An angle-dependent inverse-square term in three dimensions

(a) In polar coordinates in three dimensions, let K = −∇² + 16r² + V(θ)/r² with V = cos²θ + cos³θ (ħ²/2m = 1). Decide whether K is bounded below on states with L_z = 1, and if so enclose its lowest energy E₀ there.
(b) As in (a), with V = 2 cos²θ + cos³θ.
(c) As in (a), with V = 6 cos²θ + cos³θ.

Bounds are rounded outwards (lower ones down, upper ones up). Gaps and percentages come from the rounded numbers as printed.

(a) Let Λ be the lowest level with L_z = 1 of the angular operator H = L² + V. The radial problem has Λ/r², so by Hardy's inequality K is bounded below in this sector if Λ > −1/4, and not if Λ < −1/4. Writing ψ = f(θ) sin θ e^(iϕ) turns H into −Δ + V on f, where Δf = f″ + 3f′ cot θ, with weight sin³θ, and V gains the constant 2. With c = cos θ ∈ [−1, 1] and the constant 2 included, V = c³ + c² + 2.

For real W(θ), integrating ‖f′ + Wf‖² by parts gives H = A†A + U, with A = d/dθ + W and U = V + div W − W², where div W = W′ + 3W cot θ. As A†A ≥ 0, Λ ≥ inf U, and a number lies under U if the difference can be written with no negative term. With W = (bc² + ac) sin θ, U = b²c⁶ + 2abc⁵ + (a² − b²)c⁴ + (−2ab + 6b + 1)c³ + (−a² + 5a + 1)c² − 2bc + 2 − a, and inf U is largest near a = −0.0995 and b = −0.116. For W = (−3c²/20 − c/10) sin θ,
  div W = −9c³/10 − c²/2 + 3c/10 + 1/10 and W² = −9c⁶/400 − 3c⁵/100 + c⁴/80 + 3c³/100 + c²/100
  U = 9c⁶/400 + 3c⁵/100 − c⁴/80 + 7c³/100 + 49c²/100 + 3c/10 + 21/10
  U − 51/25 = (9/400)c⁴(c + 2/3)² + (3/8)(c + 2/5)² + c²(c + 1)(37/400 − 9c/400) + 9c²/400 ≥ 0
so Λ ≥ 51/25 = 2.04.

Take f = 1 − c/6, so that f′ = (1/6) sin θ. Averaging over the normalized measure, ⟨cⁿ⁺²⟩/⟨cⁿ⟩ = (n + 1)/(n + 5) and odd moments vanish, so ⟨c²⟩ = 1/5 and ⟨c⁴⟩ = 3/35. Then
  norm = ⟨c²/36 − c/3 + 1⟩ = 1/180 + 1 = 181/180
  kinetic = ⟨−c²/36 + 1/36⟩ = −1/180 + 1/36 = 1/45
  potential = ⟨c⁵/36 − 11c⁴/36 + 2c³/3 + 19c²/18 − 2c/3 + 2⟩ = −11/420 + 19/90 + 2 = 2753/1260
and Λ ≤ (1/45 + 2753/1260)/(181/180) = 2781/1267 < 2.20.

So K is bounded below in this sector. Its Friedrichs extension has E₀ = 8(1 + √(Λ + 1/4)), which increases with Λ: E₀ ≥ 8(1 + √(229/100)) = 8 + 4√229/5 > 20.10 and E₀ ≤ 8(1 + √(12391/5068)) < 20.51.

So 20.10 ≤ E₀ ≤ 20.51, a gap of 2.0% of E₀ itself. Numerically (uncertified) E₀ ≈ 20.489. On the same scale the lower bound misses it by 1.9%, and the upper by 0.10%.

(b) With c = cos θ ∈ [−1, 1] and the constant 2 included, V = c³ + 2c² + 2.

With W = (bc² + ac) sin θ, U = b²c⁶ + 2abc⁵ + (a² − b²)c⁴ + (−2ab + 6b + 1)c³ + (−a² + 5a + 2)c² − 2bc + 2 − a, and inf U is largest near a = −0.290 and b = −0.106. For W = (−c²/6 − c/3) sin θ,
  div W = −c³ − 5c²/3 + c/3 + 1/3 and W² = −c⁶/36 − c⁵/9 − c⁴/12 + c³/9 + c²/9
  U = c⁶/36 + c⁵/9 + c⁴/12 − c³/9 + 2c²/9 + c/3 + 7/3
  U − 67/30 = (c + 1/2)²[(1/36)c²(c + 3/2)² + (1 − c)(5c/72 + 7/36) + 5/36] + (1/64)(c + 1)² + 1/960 ≥ 0
so Λ ≥ 67/30 > 2.233.

Take f = 1 − c/12 − c²/6, so that f′ = (c/3 + 1/12) sin θ. Averaging over the normalized measure, ⟨cⁿ⁺²⟩/⟨cⁿ⟩ = (n + 1)/(n + 5) and odd moments vanish, so ⟨c²⟩ = 1/5, ⟨c⁴⟩ = 3/35 and ⟨c⁶⟩ = 1/21. Then
  norm = ⟨c⁴/36 + c³/36 − 47c²/144 − c/6 + 1⟩ = 1/420 − 47/720 + 1 = 4723/5040
  kinetic = ⟨−c⁴/9 − c³/18 + 5c²/48 + c/18 + 1/144⟩ = −1/105 + 1/48 + 1/144 = 23/1260
  potential = ⟨c⁷/36 + c⁶/12 − 13c⁵/48 − 55c⁴/72 + 13c³/18 + 97c²/72 − c/3 + 2⟩ = 1/252 − 11/168 + 97/360 + 2 = 1391/630
and Λ ≤ (23/1260 + 1391/630)/(4723/5040) = 11220/4723 < 2.376.

So K is bounded below in this sector. Its Friedrichs extension has E₀ = 8(1 + √(Λ + 1/4)), which increases with Λ: E₀ ≥ 8(1 + √(149/60)) = 8 + 4√2235/15 > 20.606 and E₀ ≤ 8(1 + √(49603/18892)) < 20.963.

So 20.606 ≤ E₀ ≤ 20.963, a gap of 1.7% of E₀ itself. Numerically (uncertified) E₀ ≈ 20.9621. On the same scale the lower bound misses it by 1.7%, and the upper by 0.0043%.

(c) With c = cos θ ∈ [−1, 1] and the constant 2 included, V = c³ + 6c² + 2.

With W = ac sin θ, U = a²c⁴ + c³ + (−a² + 5a + 6)c² + 2 − a, and inf U is largest near a = −0.961. For W = −(19c/20) sin θ,
  div W = 19/20 − 19c²/4 and W² = 361c²/400 − 361c⁴/400
  U = 361c⁴/400 + c³ + 139c²/400 + 59/20
  U − 59/20 = 361c⁴/400 + c³ + 139c²/400 = (361/400)c²(c + 200/361)² + 10179c²/144400 ≥ 0
so Λ ≥ 59/20 = 2.95.

Take f = 1 − c/12 − c²/2, so that f′ = (c + 1/12) sin θ. Averaging over the normalized measure, ⟨cⁿ⁺²⟩/⟨cⁿ⟩ = (n + 1)/(n + 5) and odd moments vanish, so ⟨c²⟩ = 1/5, ⟨c⁴⟩ = 3/35 and ⟨c⁶⟩ = 1/21. Then
  norm = ⟨c⁴/4 + c³/12 − 143c²/144 − c/6 + 1⟩ = 3/140 − 143/720 + 1 = 4147/5040
  kinetic = ⟨−c⁴ − c³/6 + 143c²/144 + c/6 + 1/144⟩ = −3/35 + 143/720 + 1/144 = 151/1260
  potential = ⟨c⁷/4 + 19c⁶/12 − 71c⁵/144 − 45c⁴/8 + c³/6 + 289c²/72 − c/3 + 2⟩ = 19/252 − 27/56 + 289/360 + 2 = 3019/1260
and Λ ≤ (151/1260 + 3019/1260)/(4147/5040) = 12680/4147 < 3.058.

So K is bounded below in this sector. Its Friedrichs extension has E₀ = 8(1 + √(Λ + 1/4)), which increases with Λ: E₀ ≥ 8(1 + √(16/5)) = 8 + 32√5/5 > 22.310 and E₀ ≤ 8(1 + √(54867/16588)) < 22.550.

So 22.310 ≤ E₀ ≤ 22.550, a gap of 1.1% of E₀ itself. Numerically (uncertified) E₀ ≈ 22.5427. On the same scale the lower bound misses it by 1.0%, and the upper by 0.032%.